The ground-state spin of Fe₈ as a butterfly with four outer sites

All 8 sites are Fe³⁺ (s = 5/2). H = Σ J Sᵢ·Sⱼ over 13 bonds (model values, cm⁻¹):
J = 30 on 1–2, 1–3, 1–4, 2–3, 2–4
J = 20 on 3–5, 3–7, 4–6, 4–8
J = 10 on 1–5, 1–6, 2–7, 2–8
Without diagonalizing, which total spin from 0 to 20 has the least energy E(S)? M is the total Sᶻ.

Bounds are rounded outwards (lower ones down, upper ones up). Differences and the percentage come from the printed bounds.

Lieb–Mattis fails on the loop 1–2–3–1, with its 3 antiferromagnetic bonds. A best collinear state turns 3, 4 down and frustrates 1–2, 1–5, 1–6, 2–7, 2–8, for an energy −1687.5 + 2×437.5 = −812.5 and |M| = 10.

S(A) sums the spins on the sites A, and a ⊗ b → c gives the sizes of two spins and of their sum. In a coupled state Sᵢ acts as gᵢS(A) (projection theorem), with g = 1 at first. Joining A to B adds the energy K times the product S(A)·S(B), where K = Σ J gᵢgⱼ over the bonds between them:
  Align S(1,7) to 5: g = 1/2.
  Align S(2,5) to 5: g = 1/2.
  Align S(6,8) to 5: g = 1/2.
  S(1,7) with S(2,5), 5 ⊗ 5 → 7: product (56 − 30 − 30)/2 = −2, K = 30×(1/2)×(1/2) + 2×10×(1/2)×(1/2) = 12.5, energy −25; g scales by 1/2 and 1/2.
  S(1,2,5,7) with S₃, 7 ⊗ 5/2 → 9/2: product (24.75 − 56 − 8.75)/2 = −20, K = 2×30×(1/4) + 2×20×(1/4) = 25, energy −500; g scales by (56 − 20)/24.75 = 16/11 and −5/11.
  S(1,2,3,5,7) with S(6,8), 9/2 ⊗ 5 → 19/2: product (99.75 − 24.75 − 30)/2 = 22.5, K = 2×10×(4/11)×(1/2) = 40/11, energy 900/11; g scales by (24.75 + 22.5)/99.75 = 9/19 and 10/19.
  S(1,2,3,5,6,7,8) with S₄, 19/2 ⊗ 5/2 → 7: product (56 − 99.75 − 8.75)/2 = −26.25, K = 2×30×(36/209) + 2×20×(5/19) = 4360/209, energy −114450/209.
So min E ≤ −25 − 500 + 900/11 − 114450/209 = −18825/19, with S = 7. A matrix-product state certifies E(7) ≤ −1046.5. Any sector with a lower bound above that is out.

Split H − 155.5M into solvable pieces, whose minima add up to a lower bound. M′ is a piece's own M:
  9 S₃·S(5,7) − 37.5M′ is least at 5/2 ⊗ 5 → 7/2: 9×(−11.5) − 37.5×(7/2) = −234.75; likewise S₄·S(6,8)
  0.5 S₃·S(1,5,7) − 3M′ is least at 5/2 ⊗ 15/2 → 5: 0.5×(−21.25) − 3×5 = −25.625; likewise S₃·S(2,5,7), S₄·S(1,6,8) and S₄·S(2,6,8)
  7.5 S(1,2,3)² − 37.5M′ is least at spin 3/2: 7.5×3.75 − 37.5×(3/2) = −28.125; likewise S(1,2,4)²
  5 S(1,3,5)² − 35M′ is least at spin 5/2: 5×8.75 − 35×(5/2) = −43.75; likewise S(1,4,6)², S(2,3,7)² and S(2,4,8)²
  4.5 S(1,2)·S(3,4) − 4.5M′ is least at 5 ⊗ 5 → 0: 4.5×(−30) − 4.5×0 = −135
Bonds in several pieces get their full J: 2×15 = 30 on 1–2; 15 + 10 + 4.5 + 0.5 = 30 on 1–3; 10 + 9 + 2×0.5 = 20 on 3–5 (and bonds equivalent by symmetry). The pieces' fields total 2×37.5 + 2×35 + 4.5 + 2×3 = 155.5 on 1, 2, 3, 4; 37.5 + 35 + 2×3 = 78.5 on 5, 6, 7, 8. The field missing on single spins costs at most 4×77×(5/2) = 770. Subtract the squares' s(s+1) terms, 918.75. The sum is −2×234.75 − 4×25.625 − 2×28.125 − 4×43.75 − 135 − 770 − 918.75 = −2627, so at M = S, E(S) ≥ −2627 + 155.5S. That reaches −1046.5 at S ≈ 10.16, and excludes S ≥ 11.

A moment bound minimizes ⟨H⟩ requiring only ⟨O†O⟩ ≥ 0 for spin polynomials O of a given degree (at degree 3, scalars and vectors on connected sites), and that S² acts as S(S+1) in the moments used. Optimality adds two facts about a sector's lowest state: ⟨[H, Sᵢ·Sⱼ×Sₖ]⟩ = 0, and ⟨[O, [H, O]]⟩ ≥ 0 for O = Σ c Sᵢ·Sⱼ. Certified bounds on E(S) (costs are for S = 7), with a dash where one wasn't run:
S | multiplets | degree 1 (10 moments, <0.1 s) ≥ | degree 2 (128, <0.1 s) ≥ | + optimality (128, 0.2 s) ≥ | + degree 3 (645, 0.9 s) ≥ | trial ≤
0 | 2666 | −1121.6 | −984.7 | – | – | –
1 | 7700 | −1157.8 | −1001.1 | – | – | –
2 | 11,900 | −1182.0 | −1014.7 | – | – | –
3 | 14,875 | −1204.0 | −1026.8 | – | – | –
4 | 16,429 | −1224.4 | −1038.0 | – | – | –
5 | 16,576 | −1243.4 | −1047.7 | −1046.4 | −1038.1 | −1035.5
6 | 15,520 | −1259.1 | −1054.5 | −1053.3 | −1046.7 | −1045.5
7 | 13,600 | −1267.3 | −1053.7 | −1052.2 | −1047.2 | −1046.5
8 | 11,200 | −1265.5 | −1038.5 | −1037.2 | −1033.5 | −1033.1
9 | 8680 | −1250.2 | −1002.5 | – | – | –
10 | 6328 | −1217.1 | −941.3 | – | – | –
The spins not listed are already excluded.

Degree 1 removes none; degree 2 removes S = 0 to 4, 8, 9 and 10; optimality removes S = 5; degree 3 removes none. E(7) is enclosed to 0.7 cm⁻¹ (0.067% of 1046.5). The bounds don't decide between S = 6 and 7. The trial energy for S = 6 is 1 cm⁻¹ above that for 7, and E(6) is enclosed to 1.2. The collinear 10 is ruled out.

Uncertified mean ⟨Sᶻᵢ⟩ at M = S = 7 in the last relaxation (trial state in brackets): 1.24 (1.24) on {1,2}, −2.06 (−2.06) on {3,4}, 2.16 (2.16) on {5,6,7,8}.